An exciton in a polarizable monolayer in a magnetic field

The Rytova–Keldysh attraction with screening length r₀ = 2 is v = ∫₀^∞ e^(−t) dt/√(r² + 4t²). In excitonic units the relative motion in the continuum plane has H = −½∇² + V, with V = −v + 0.125r² for equal masses and zero pseudomomentum in a field B = 1. Enclose E, the second level with angular momentum m = 0.

Bounds are rounded outwards (lower ones down, upper ones up), and coefficients so as to lower each tangent and raise the parabola. Gaps and percentages come from the printed numbers.

Near 0, v ≈ 0.5 ln(2.246/r) + 0.25r, and far out v ≈ 1/r − 4/r³. Since V ≥ −1/r, the Coulomb level with one node, n = 3/2, gives E ≥ −1²/(2·1.5²) = −2/9. V is convex in 1/r, so it lies above its tangent at r = 1.6, 0.8158 − 1.499/r. Hence E ≥ 0.8158 − 1.499²/(2·1.5²) ≥ 0.3164. V is concave in r², so it lies below the parabola −0.4669 + 0.1489r² that touches at r = 2.3. Its frequency is ω = √0.2978, so E ≤ −0.4669 + 3ω ≤ 1.1703.

Some values, each from the unrounded v:
r | r·v | V | tangent | parabola
0.06 | 0.110 | −1.83 | −24.2 | −0.466
0.2 | 0.251 | −1.25 | −6.68 | −0.461
0.5 | 0.428 | −0.825 | −2.18 | −0.430
1 | 0.592 | −0.467 | −0.683 | −0.318
2 | 0.755 | 0.123 | 0.0663 | 0.129
3 | 0.835 | 0.847 | 0.316 | 0.873
5 | 0.911 | 2.94 | 0.516 | 3.26
10 | 0.968 | 12.4 | 0.666 | 14.4

Temple's E ≥ ⟨H⟩ − variance/(ρ − ⟨H⟩) needs a floor ρ under all but two levels of m = 0. The tangent at r = 2.1, with n = 5/2, gives 1.552 − 2.869²/(2·2.5²) ≥ 0.893, which is below E. Counting nodes in a staircase below V gives ρ = 2.08.

Lehmann's and Ritz's bounds from (1 + αr)exp(−αr), with a geometric sequence of α chosen afresh in each row. The moments (uncertified) are Ritz's, and the variance is that of the mixture with the highest Temple bound. Gaps are relative to the last ⟨v⟩.
functions | first α | ratio | ⟨r⟩ | ⟨v⟩ | variance | lower | upper | gap/⟨v⟩ | seconds, given the α
2 | 1.2 | 1.2 | 2.31 | 0.462 | 0.40 | 0.74 | 1.20 | 1.0 | 0.08
3 | 1.4 | 1.3 | 2.22 | 0.451 | 0.13 | 0.96 | 1.10 | 0.31 | 0.05
4 | 1 | 1.3 | 2.12 | 0.459 | 0.084 | 0.995 | 1.068 | 0.16 | 0.06
6 | 1 | 1.2 | 2.12 | 0.454 | 0.012 | 1.0416 | 1.0503 | 0.019 | 0.08
9 | 1 | 1.2 | 2.11 | 0.454 | 0.0012 | 1.04754 | 1.04821 | 0.0015 | 0.1
13 | 0.7 | 1.2 | 2.11 | 0.454 | 6.3e-5 | 1.048082 | 1.048132 | 1.1e-4 | 0.2
18 | 1 | 1.2 | 2.11 | 0.454 | 1.4e-5 | 1.048118 | 1.048130 | 2.6e-5 | 0.2

So 1.048118 ≤ E ≤ 1.048130. Half of the variance comes from r < 2.3 with two functions, and from r < 3.3 with 18. Relative to ⟨v⟩, the earlier lower bounds fall short of the best upper one by 280% (Coulomb) and 161% (tangent).

Some low levels:
m, level | tangent | parabola | lower | upper
0, 1 | −0.4066 | −0.003 | −0.12721 | −0.12720
1, 1 | 0.3164 | 0.6139 | 0.56376 | 0.56377
0, 2 | 0.3164 | 1.1703 | 1.04811 | 1.04813
2, 1 | 0.893 | 1.1703 | 1.14058 | 1.14062
1, 2 | 0.893 | 1.707 | 1.62761 | 1.62779
0, 3 | 0.893 | 2.233 | 2.11324 | 2.11424
So 2p lies at least 0.484 below 2s.